Ground-state bootstrap of an anharmonic well in a magnetic field

A spinless particle of unit mass and charge moves in ℝ², with ħ = 1, in a uniform field B = 0.5 across the plane. H = ½(p − A)² + V, with A = ½B(−y, x) and
  V = 2x² + x⁴ − 0.5y² + y⁴ − 2xy².
Bound the ground energy E₀ on both sides.

Bounds, including those on V and trial energies, are rounded outwards (lower ones down, upper ones up). Widths, growth factors and percentages come from the printed numbers, and keep two significant digits.

Expanded,
  H = 0.5p_x² + 0.5p_y² − 0.25xp_y + 0.25yp_x + x⁴ + y⁴ − 2xy² + 2.03125x² − 0.46875y².
Means are averaged over the symmetry y → −y with complex conjugation. The equations of motion are
  i[H, x] = p_x + 0.25y
  i[H, y] = p_y − 0.25x
  i[H, p_x] = 0.25p_y − 4x³ + 2y² − 4.0625x
  i[H, p_y] = −0.25p_x − 4y³ + 4xy + 0.9375y
and stationarity gives
  O = y: ⟨p_y⟩ − 0.25⟨x⟩ = 0
  O = p_x: (4⟨p_y⟩ − 64⟨x³⟩ + 32⟨y²⟩ − 65⟨x⟩)/16 = 0
  O = xy: ⟨xp_y⟩ + ⟨yp_x⟩ − 0.25⟨x²⟩ + 0.25⟨y²⟩ = 0
  O = xp_x: (16⟨p_x²⟩ + 4⟨xp_y⟩ + 4⟨yp_x⟩ − 64⟨x⁴⟩ + 32⟨xy²⟩ − 65⟨x²⟩)/16 = 0
  O = yp_y: (16⟨p_y²⟩ − 4⟨xp_y⟩ − 4⟨yp_x⟩ − 64⟨y⁴⟩ + 64⟨xy²⟩ + 15⟨y²⟩)/16 = 0
No operator lowers the ground energy, so ⟨O†[H, O]⟩ ≥ 0:
  O = x − iy: −⟨xp_y⟩ + ⟨yp_x⟩ + 0.25⟨x²⟩ + 0.25⟨y²⟩ + 1 ≥ 0
  O = p_x + ip_y: (−4⟨p_x²⟩ − 4⟨p_y²⟩ + 64⟨x³p_y⟩ − 64⟨y³p_x⟩ + 64⟨xyp_x⟩ − 32⟨y²p_y⟩ + 65⟨xp_y⟩ + 15⟨yp_x⟩ + 96⟨x²⟩ + 96⟨y²⟩ − 32⟨x⟩ + 25)/16 ≥ 0
  O = p_x − ip_y: (4⟨p_x²⟩ + 4⟨p_y²⟩ − 64⟨x³p_y⟩ + 64⟨y³p_x⟩ − 64⟨xyp_x⟩ + 32⟨y²p_y⟩ − 65⟨xp_y⟩ − 15⟨yp_x⟩ + 96⟨x²⟩ + 96⟨y²⟩ − 32⟨x⟩ + 25)/16 ≥ 0
  O = p_x − ix: (−32⟨p_x²⟩ + 8⟨xp_y⟩ − 8⟨yp_x⟩ − 128⟨x⁴⟩ + 64⟨xy²⟩ + 62⟨x²⟩ + 81)/32 ≥ 0
  O = p_y − iy: (−32⟨p_y²⟩ + 8⟨xp_y⟩ − 8⟨yp_x⟩ − 128⟨y⁴⟩ + 128⟨xy²⟩ + 222⟨y²⟩ − 64⟨x⟩ + 1)/32 ≥ 0
Products of x and p are Weyl-ordered.

The lowest Landau level and V ≥ −0.122, which a sum of squares proves, give E₀ ≥ 0.128. With mixed moments, H equals 1.2 + v†Gv, where the positive pivots of G's Gaussian elimination show that it is a sum of squares:
  v = (p_y, ip_x, y², x², iy, x, 1), G = [0.5, −0.079, 0, 0, −0.426, −0.125, 0; −0.079, 0.5, −0.43, 0.154, 0.125, 1.09, 0.028; 0, −0.43, 1, 0, −0.051, −1, −0.421; 0, 0.154, 0, 1, 0.018, 0, −0.248; −0.426, 0.125, −0.051, 0.018, 0.37325, 0.233, 0.003; −0.125, 1.09, −1, 0, 0.233, 2.52725, 0.154; 0, 0.028, −0.421, −0.248, 0.003, 0.154, 0.316], pivots ≈ 0.50, 0.49, 0.62, 0.92, 0.0035, 0.026, 0.029
So E₀ ≥ 1.2.

By themselves, squares O†O with O above weight 2 add nothing, since their leading terms can't cancel. They count in the rows that impose both ⟨O†O⟩ ≥ 0 and ⟨O†[H, O]⟩ ≥ 0. The weights are 1 for x and y and 2 for each momentum. The table has the least and greatest ⟨H⟩ that the constraints allow, for all O up to a weight, from exactly checked semidefinite duals. The width between them is relative to E₀ − min V ≈ 1.73.

constraints | free moments | lower | upper | width | seconds
squares only | 16 | 1.23 | none | — | 0.01
both, weight 2 | 13 | 1.23 | 2.18 | 0.55 | 0.02
both, weight 3 | 27 | 1.6041 | 1.666 | 0.036 | 0.07
both, weight 4 | 43 | 1.609384 | 1.61034 | 5.5×10⁻⁴ | 0.3
both, weight 5 | 70 | 1.60942330 | 1.6094271 | 2.2×10⁻⁶ | 2
both, weight 6 | 99 | 1.60942340 | 1.60942342 | 1.2×10⁻⁸ | 10

A trial state with 46 oscillator states a mode gives E₀ ≤ 1.60942341. With constraints left out at weight 4, each bound's distance from the opposite end of the best interval, [1.60942340, 1.60942341], grows by the factor in brackets:

restriction | lower | upper
momenta appear in no product | 1.593 (×420) | 2.10 (×540)
no product of two momenta | 1.60900 (×11) | 1.6109 (×1.6)
no O above weight 2 mixes variables | 1.60873 (×18) | 1.622 (×14)
⟨O†[H, O]⟩ ≥ 0 only to weight 3, stationarity kept | 1.6042 (×130) | 1.665 (×61)
⟨O†O⟩ only to weight 3 | 1.6070 (×61) | 1.629 (×21)

With ⟨H⟩ at most the trial state's energy, the constraints bound other means, beside uncertified values.

mean of | certified at weight 4 | an optimum with squares only
L = xp_y − yp_x | [0.01903, 0.01915] | 0.053
x² + y² | [0.58083, 0.58128] | 0.85
x | [0.11519, 0.11535] | 0.18
x² − y² | [−0.15035, −0.14993] | −0.35
(x² + y²)² | [0.65370, 0.65431] | 0.74

The trial states (x + iy)ᵐ exp(−(x² + y²)/4v) have energies
  m = 0: 0.25/v + 1.5625v + 6v² ≤ 1.763 at v = 0.24
  m = 1: 0.5/v − 0.25 + 3.125v + 18v² ≤ 3.582 at v = 0.21
At B = 0, weight 4 and a trial state put the ground energy in [1.593557, 1.593602], so the diamagnetic shift is in [0.0158214, 0.0158665]. Keeping the zero-field state adds B²⟨x² + y²⟩/8 ≈ 0.01825, which is 15% above the shift's upper bound. In other fields, at weight 4:

B | E₀ | ⟨xp_y − yp_x⟩
0.25 | [1.5975, 1.5986] | [0.0093, 0.0097]
0.75 | [1.62902, 1.62991] | [0.0282, 0.0288]
1 | [1.65627, 1.65709] | [0.0376, 0.0384]